Counting the levels of NaHe¹²⁺ under −4.5 at R = 2

An electron in ℝ³ has H = −½Δ − 11/r_A − 2/r_B in atomic units, with A and B fixed 2 apart. How many states, not counting spin, lie below E = −4.5?

Intervals for energies are rounded outwards (lower ends down, upper ends up). The percentage comes from the printed numbers.

The united atom, of charge 13, has n < 13/3 there, or 1 + 4 + 9 + 16 = 30 states. The classical phase space holds 23.8. None of this is a proof.

With ξ = (r_A+r_B)/2, η = (r_B−r_A)/2 and axial angular momentum ±m, 2r_Ar_B(H + 4.5) splits into
X = −∂(ξ²−1)∂ + m²/(ξ²−1) + 9(ξ²−1) − 26ξ and Y = −∂(1−η²)∂ + m²/(1−η²) + 9(1−η²) − 18η.
Its positive prefactor keeps the number of negative directions, so each pair of eigenvalues with αᵢ + βⱼ < 0 is one level under −4.5, whose united-atom name has l = j+m and n = i+l+1. On Laguerre and Legendre series X and Y are diagonal plus squares. Dropping all squares gives αᵢ ≥ 6(2i+m+1) − m²/4 − 364/9 and βⱼ ≥ l(l+1) − 18. Keeping the squares among the first N and L coefficients raises these floors, and setting the other coefficients to zero gives ceilings. That brackets the number of levels at each m:
N | L | m=0 | m=1 | m=2 | m=3 | m≥4 | states | time
0 | 0 | 0–24 | 0–17 | 0–9 | 0–6 | 0–3 | 0–94 | 1 ms
2 | 3 | 5–20 | 3–12 | 1–5 | 1 | 0 | 15–56 | 9 ms
3 | 5 | 8–14 | 5 | 2–3 | 1 | 0 | 24–32 | 10 ms
4 | 7 | 8–9 | 5 | 2 | 1 | 0 | 24–25 | 10 ms
5 | 9 | 8 | 5 | 2 | 1 | 0 | 24 | 20 ms

Here are the eigenvalues, each certified to a unit in its last place, and the last β with which each α has a negative sum. All of them grow with m, so the first empty m ends the list.
m = 0: α = −24.781, −16.366, −3.884, 11.603, …; β = −10.283, 3.892, 14.391, 19.908, 26.428, …. −24.781 pairs up to 19.908 (1sσ to 4fσ); −16.366 pairs up to 14.391 (2sσ to 4dσ); −3.884 pairs up to −10.283 (3sσ).
m = 1: α = −22.2, −11.1, 3.0, …; β = −2.3, 10.3, 19.2, 26.5, …. −22.2 pairs up to 19.2 (2pπ to 4fπ); −11.1 pairs up to 10.3 (3pπ, 4dπ).
m = 2: α = −19.09, −5.97, …; β = 6.00, 17.40, 26.41, …. −19.09 pairs up to 17.40 (3dδ, 4fδ).
m = 3: α = −15.6, −0.8, …; β = 14.9, 25.9, …. −15.6 pairs up to 14.9 (4fφ).
m = 4: α = −12.0, …; β = 24.8, …. No sum is negative.
That makes exactly 8 + 2×(5 + 2 + 1) = 24 states.

Compared with the united atom, 4sσ, 4pσ, 4pπ and 4dδ have risen above −4.5. The last level in is 4fφ, in [−4.6124, −4.6123], and the first out is 4pσ, in [−4.4988, −4.4987]. Phase space was 0.83% too low.

At R = 1, X's last terms become 2.25(ξ²−1) − 13ξ, and Y's 2.25(1−η²) − 9η.
m = 0: α = −17.2, −11.6, −5.0, 4.2, 15.4, …; β = −4.5, 3.6, 8.9, 14.0, 21.6, …. −17.2 pairs up to 14.0 (1sσ to 4fσ); −11.6 pairs up to 8.9 (2sσ to 4dσ); −5.0 pairs up to 3.6 (3sσ, 4pσ); 4.2 pairs up to −4.5 (4sσ).
m = 1: α = −16.8, −9.5, −1.2, 9.1, …; β = 0.4, 7.6, 13.9, 21.6, …. −16.8 pairs up to 13.9 (2pπ to 4fπ); −9.5 pairs up to 7.6 (3pπ, 4dπ); −1.2 pairs up to 0.4 (4pπ).
m = 2: α = −15.9, −7.4, 2.4, …; β = 6.0, 13.5, 21.6, …. −15.9 pairs up to 13.5 (3dδ, 4fδ); −7.4 pairs up to 6.0 (4dδ).
m = 3: α = −14.8, −5.1, …; β = 12.8, 21.5, …. −14.8 pairs up to 12.8 (4fφ).
m = 4: α = −13.6, …; β = 21.3, …. No sum is negative.
That makes exactly 10 + 2×(6 + 3 + 1) = 30 states. From R = 2, the list gains 4dδ, 4pπ, 4pσ and 4sσ.

At R = 4, X's last terms become 36(ξ²−1) − 52ξ, and Y's 36(1−η²) − 36η.
m = 0: α = −43.91, −24.35, −0.33, 27.19, …; β = −22.15, 3.97, 26.18, 41.72, 44.05, …. −43.91 pairs up to 41.72 (1sσ to 4fσ); −24.35 pairs up to 3.97 (2sσ, 3pσ); −0.33 pairs up to −22.15 (3sσ).
m = 1: α = −35.4, −13.3, 12.5, …; β = −8.2, 16.2, 36.0, …. −35.4 pairs up to 16.2 (2pπ, 3dπ); −13.3 pairs up to −8.2 (3pπ).
m = 2: α = −26.6, −2.3, …; β = 6.0, 28.5, …. −26.6 pairs up to 6.0 (3dδ).
m = 3: α = −17.5, …; β = 20.4, …. No sum is negative.
That makes exactly 7 + 2×(3 + 1) = 15 states. From R = 2, the list loses 4fφ, 4fδ, 4fπ, 4dπ and 4dσ.